Cutting an acyclic C₁₃H₁₅ radical into fragments: lower bounds in the Hubbard model

The molecule is C₁₃H₁₅, with the SMILES [CH2]C=CC=CC(C=C)=CC=CC=C. Its 13 carbons, numbered in that order, have one π orbital each, and the 12 bonds are 1–2–…–8, 9–10–11–12–13 and 6–9. The Hamiltonian is H = −t Σ hᵢⱼ + U Σ nᵢ↑nᵢ↓, where hᵢⱼ = Σσ (c†ᵢσ cⱼσ + h.c.) hops along a bond. Here t = 1 and U = 6, so energies are in units of t.

We bound E₀, the lowest energy of this finite lattice model with 13 π electrons, using interacting pieces of at most five atoms.

Bounds are rounded outwards (lower ones down, upper ones up, after a tiny safety margin that can shift even round values). Gaps and percentages come from the printed numbers.

From above, the best determinant found gives −3.889 and a matrix-product state of bond dimension 200 gives E₀ ≤ −5.147, with a hopping energy of −9.42. For a lower bound, put xᵢ = nᵢ − 1 and qᵢ = xᵢ²/2. Since Σxᵢ = 0, the on-site terms equal 6Σqᵢ. If H is cut into pieces, E₀ is at least the sum of their lowest eigenvalues, each taken over all electron numbers N and spins S (Anderson's bound).

Start with the bonds. Each term is shared equally among those of the 12 pieces that contain it. Like pieces share a row.

piece | how many | N, S | energy ≥
−h₁₂ + 6q₁ + 3q₂ | 3 | 2, 0 | −0.76040
−h₂₃ + 3(q₂ + q₃) | 6 | 2, 0 | −1.00001
−h₅₆ + 3q₅ + 2q₆ | 3 | 2, 0 | −1.10850

So E₀ ≥ −3×0.76040 − 6×1.00001 − 3×1.10850 = −11.60676. The pieces' ground states disagree: ⟨q₇⟩ is 0.063 in {7, 8} but 0.117 in {6, 7} (the symmetry-averaged trial state has 0.058). Moving a little of a term to the piece where it contributes the higher energy raises the sum.

The next table tunes the shares, then adds a free-electron piece that spans the whole graph (its minimum is −Σ|one-electron levels|), and then lets overlapping pieces trade terms Sᵢ·Sⱼ, xᵢxⱼ and longer hops that cancel in the sum. A piece that lies inside a larger one is dropped.

pieces | how many | atoms in each | equal | tuned | free piece | trades | gap/hopping energy | seconds
bonds | 12 | 2 | −11.607 | −11.424 | −10.534 | −10.534 | 57% | 1
stars (an atom and its neighbours) | 10 | 3–4 | −7.154 | −6.060 | −6.060 | −5.942 | 8.4% | 2.4
connected triples | 12 | 3 | −7.452 | −6.306 | −6.306 | −6.221 | 11% | 2.1
connected sets of four | 13 | 4 | −7.271 | −5.717 | −5.717 | −5.603 | 4.8% | 6.3
bonds with all their neighbours | 9 | 4–5 | −7.058 | −5.643 | −5.643 | −5.553 | 4.3% | 5.6

For the bonds with all their neighbours, the three steps remove 74%, 0% and 5% of the equal shares' gap.

Here is a whole certificate on the bonds with all their neighbours, with the shares from the column “tuned” rounded. Copies are images under the symmetry (1↔13, 2↔12, 3↔11, 4↔10, 5↔9). A piece's slack is its mean in the symmetry-averaged trial state less its bound.

piece | copies | N, S | energy ≥ | slack
−(h₁₂ + h₂₃) − 0.38h₃₄ + 6(q₁ + q₂) + 4.97q₃ − 0.26q₄ | 2 | 3, 1/2 or 5, 1/2 | −1.131 | 0.051
0.01q₃ + 0.02q₄ | 2 | 2, 0 or 2, 1 | −0.001 | 0.003
−0.62h₃₄ − 0.91h₄₅ − 0.32h₅₆ + 1.02q₃ + 6.17q₄ + 4.42q₅ − 0.2q₆ | 2 | 4, 0 | −0.889 | 0.123
−0.09(h₄₅ + h₆₇) − 0.22h₅₆ − 0.13h₆₉ + 0.07q₄ + 1.12q₅ + 1.35q₆ + 0.01q₇ + 0.19q₉ | 2 | 5, 1/2 | −0.237 | 0.041
−0.33(h₅₆ + h₆₉) − 0.82h₆₇ − h₇₈ + 0.27(q₅ + q₉) + 3.7q₆ + 5.98q₇ + 6q₈ | 1 | 5, 1/2 | −1.138 | 0.069

So E₀ ≥ −2×1.131 − 2×0.001 − 2×0.889 − 2×0.237 − 1.138 = −5.654. The slacks of all copies add up to 0.505, which is this certificate's gap up to rounding, and 49% of that lies in the piece on {3, 4, 5, 6} and its image. The best entry in the table of all the cuts gives −5.553 ≤ E₀ ≤ −5.147.